Lowest level of a polyomino of 18 squares with free and hard walls

· · A B · · · ·
· · C D E F G H
· I J K L M · ·
· N O P · · · ·
Q R · · · · · ·

In the union of these 18 unit squares, a particle has the energy ∫|∇ψ|² + ∮αψ², so that ∂ψ/∂n + αψ = 0 on the boundary. Here α = ∞ (hard, ψ = 0) along the bottom of QR, the bottom of OP and the right of P; and α = 0 (free, or Neumann) on every other wall. Bound the lowest eigenvalue λ, in the continuum. Where is the coarse lower bound's slack?

Bounds are rounded outwards (lower ones down, upper ones up). Gaps come from the printed bounds.

Along a straight run of squares, the energy per unit probability is at least the lowest level of an interval with the same length and end coefficients.

direction | runs | length | α at the ends | level ≥
along x | AB, QR | 2 | 0, 0 | 0
along x | CDEFGH | 6 | 0, 0 | 0
along x | IJKLM | 5 | 0, 0 | 0
along x | NOP | 3 | 0, ∞ | 0.2741
along y | ACJO, BDKP | 4 | 0, ∞ | 0.1542
along y | EL, FM | 2 | 0, 0 | 0
along y | G, H | 1 | 0, 0 | 0
along y | INR | 3 | 0, ∞ | 0.2741
along y | Q | 1 | 0, ∞ | 2.4674

No square's two runs are cheaper than E's, so slicing gives only λ ≥ 0.

From above, try a piecewise bilinear ψ with these corner values:

 ·  ·  8  8  8  ·  ·  ·  ·
 ·  ·  7  7  8 11 15 18 19
 ·  3  4  5  7 10 14 18 19
 ·  2  2  2  0  9 11  ·  ·
 0  1  0  0  0  ·  ·  ·  ·
 0  0  0  ·  ·  ·  ·  ·  ·

Summed over A to R, ∫|∇ψ|² = (6 + 4 + 40 + 28 + 60 + 102 + 76 + 6 + 16 + 40 + 166 + 348 + 82 + 16 + 24 + 16 + 4 + 4)/6 = 173 and ∫ψ² = (2028 + 2164 + 1210 + 1654 + 2946 + 5676 + 9544 + 12324 + 280 + 400 + 520 + 1686 + 4396 + 64 + 48 + 16 + 4 + 4)/36 = 1249. So λ ≤ 173/1249 ≤ 0.1386.

Hersch's method gives each shared edge its own number p, and adds p∫ψ² over that edge to the energy on one side and −p∫ψ² on the other, which changes nothing in total. Each square then separates into intervals with these Robin coefficients at their ends (α at walls), and λ is at least the lowest square's level. The table gives each interval's two coefficients and its ground state, with rounded constants and coordinates measured within the square, and adds up the exact levels, each rounded down.

square | x ends: ground state | y ends: ground state | level ≥
A | (0, −0.06): cosh(0.247x) | (0.15, 0): cos(0.378(1−y)) | −0.0613 + 0.1427 = 0.0814
B | (0.06, 0): cos(0.243(1−x)) | (0.03, 0): cos(0.172(1−y)) | 0.0588 + 0.0297 = 0.0885
C | (0, −0.15): cosh(0.397x) | (0.5, −0.15): cos(0.496y − 0.79) | −0.1579 + 0.2458 = 0.0879
D | (0.15, −0.22): cosh(0.325x + 0.50) | (0.24, −0.03): cos(0.435y − 0.50) | −0.1055 + 0.1893 = 0.0838
E | (0.22, −0.21): sinh(0.190x + 1.3) | (0.13, 0): cos(0.353(1−y)) | −0.0361 + 0.1245 = 0.0884
F | (0.21, −0.19): sinh(0.141x + 0.81) | (0.11, 0): cos(0.326(1−y)) | −0.0198 + 0.1060 = 0.0862
G | (0.19, −0.09): cos(0.283x − 0.59) | (0, 0): 1 | 0.0802
H | (0.09, 0): cos(0.296(1−x)) | (0, 0): 1 | 0.0873
I | (0, −0.37): cosh(0.648x) | (0.61, 0): cos(0.710(1−y)) | −0.4205 + 0.5039 = 0.0834
J | (0.37, −0.11): cos(0.449x − 0.69) | (0.76, −0.5): sinh(0.332y + 0.47) | 0.2015 − 0.1105 = 0.0910
K | (0.11, −0.6): cosh(0.812x + 0.14) | (1.85, −0.24): sin(0.863y + 0.44) | −0.6593 + 0.7448 = 0.0855
L | (0.6, −0.22): cos(0.469x − 0.91) | (0, −0.13): cosh(0.369y) | 0.2197 − 0.1359 = 0.0838
M | (0.22, 0): cos(0.453(1−x)) | (0, −0.11): cosh(0.338y) | 0.2047 − 0.1142 = 0.0905
N | (0, 0.2): cos(0.433x) | (1.27, −0.61): sinh(0.307y + 0.25) | 0.1873 − 0.0942 = 0.0931
O | (−0.2, −0.36): cosh(0.771x − 0.27) | (∞, −0.76): sin(0.828y) | −0.5949 + 0.6863 = 0.0914
P | (0.36, ∞): sin(1.77(1−x)) | (∞, −1.85): sinh(1.74y) | 3.1375 − 3.0251 = 0.1124
Q | (0, −1.41): cosh(1.54x) | (∞, 0): sin(πy/2) | −2.3857 + 2.4674 = 0.0817
R | (1.41, 0): cos(0.969(1−x)) | (∞, −1.27): sinh(0.925y) | 0.9385 − 0.8551 = 0.0834

Hence λ ≥ 0.0802, set by G. Subdividing tightens this. Each row below uses the optimal p on its grid for the lower bound, and Rayleigh–Ritz with piecewise biquadratic functions for the upper one. Graded parts grow as 1:3:5:… from both ends.

parts per side | numbers p | functions | lower | upper | gap/upper | time
1 | 23 | 87 | 0.0858 | 0.1184 | 28% | 10 ms
2 equal | 118 | 319 | 0.0924 | 0.1137 | 19% | 20 ms
4 graded | 524 | 1215 | 0.0995 | 0.1093 | 9.0% | 70 ms
8 graded | 2200 | 4735 | 0.1033 | 0.1076 | 4.0% | 0.2 s
16 graded | 9008 | 18687 | 0.1051 | 0.1069 | 1.7% | 1.2 s

With undivided squares, the best p makes all 18 levels equal, and their Lagrange multipliers act as probabilities. On the best trial state the 18 inequalities have a total slack of 0.1069 − 0.0858 ≈ 0.021. The shares, uncertified, are:

square | multiplier | trial probability | slack
H | 20.3% | 23.4% | 0.2%
G | 17.0% | 18.8% | 2.1%
F | 11.9% | 12.3% | 1.0%
M | 10.3% | 10.0% | 3.6%
E | 7.8% | 7.4% | 2.0%
B | 5.8% | 5.4% | 0.6%
L | 6.6% | 5.3% | 48.0%
A | 5.4% | 4.9% | 0.1%
D | 5.1% | 4.5% | 1.9%
C | 3.8% | 3.4% | 0.7%
K | 2.7% | 2.0% | 21.5%
J | 1.6% | 1.3% | 0.8%
I | 0.9% | 0.8% | 1.2%
N | 0.3% | 0.2% | 2.0%
O | 0.3% | 0.2% | 1.1%
P | 0.2% | 0.1% | 12.4%
R | <0.1% | <0.1% | 0.7%
Q | <0.1% | <0.1% | 0.1%